The spectral gap from a supersymmetric partner

On the line let W = −2 tanh³x + 6 tanh x + 1/2 and H₋ = −d²/dx² + W² − W′. Bound the gap Δ above its ground state.

Bounds are rounded outwards (lower ones down, upper ones up). Percentages come from the rounded numbers as printed.

With Q = d/dx + W, H₋ = Q†Q annihilates the normalizable exp(−∫W). QQ† has the same spectrum without that zero, so Δ is the lowest level of H = QQ† = −d²/dx² + V, with V = W² + W′. Put t = tanh x ∈ (−1, 1), so that t′ = 1 − t² and V = 4t⁶ − 18t⁴ − 2t³ + 24t² + 6t + 25/4, which tends to 49/4 on the left and 81/4 on the right.

The Bakry–Émery bound Δ ≥ inf 2W′ says nothing, as 2W′ = 12t⁴ − 24t² + 12 gets down to 0.

For real w(x), integrating ‖ψ′ + wψ‖² by parts gives H = A†A + U, with A = d/dx + w and U = V + w′ − w². As A†A ≥ 0, Δ ≥ inf U, and a number lies under U if the difference can be written with no negative term.

With w = at, U = 4t⁶ − 18t⁴ − 2t³ + (−a² − a + 24)t² + 6t + a + 25/4, and inf U is largest near a = 2.10. For w = 2t,
  w′ = 2 − 2t² and w² = 4t²
  U = 4t⁶ − 18t⁴ − 2t³ + 18t² + 6t + 33/4
  U − 123/16 = 4t⁶ − 18t⁴ − 2t³ + 18t² + 6t + 9/16 = (t + 1/6)²[(t + 1)[(1 − t)[(t + 1)(16/3 − 4t) + 25/3] + 70/27] + 517/648] + (1/8)(t + 133/162)² + 233/52488 ≥ 0
so Δ ≥ 123/16 > 7.68.

No orthogonality is needed for an upper bound on the partner. Take ψ = φ = e^(−x) sech⁴x, so that ψ′/φ = −4t − 1. Averaging over the normalized φ², (n + 8)⟨tⁿ⁺¹⟩ = n⟨tⁿ⁻¹⟩ − 2⟨tⁿ⟩, so ⟨t⟩ = −1/4, ⟨t²⟩ = 1/6, ⟨t³⟩ = −1/12, ⟨t⁴⟩ = 2/33 and ⟨t⁶⟩ = 25/858. Then
  kinetic = ⟨16t² + 8t + 1⟩ = 8/3 − 2 + 1 = 5/3
  potential = ⟨4t⁶ − 18t⁴ − 2t³ + 24t² + 6t + 25/4⟩ = 50/429 − 12/11 + 1/6 + 4 − 3/2 + 25/4 = 413/52
and Δ ≤ 5/3 + 413/52 = 1499/156 < 9.61.

So 7.68 ≤ Δ ≤ 9.61, a gap of 20% of Δ itself. Numerically (uncertified) Δ ≈ 9.538. On the same scale the lower bound misses it by 19%, and the upper by 0.75%.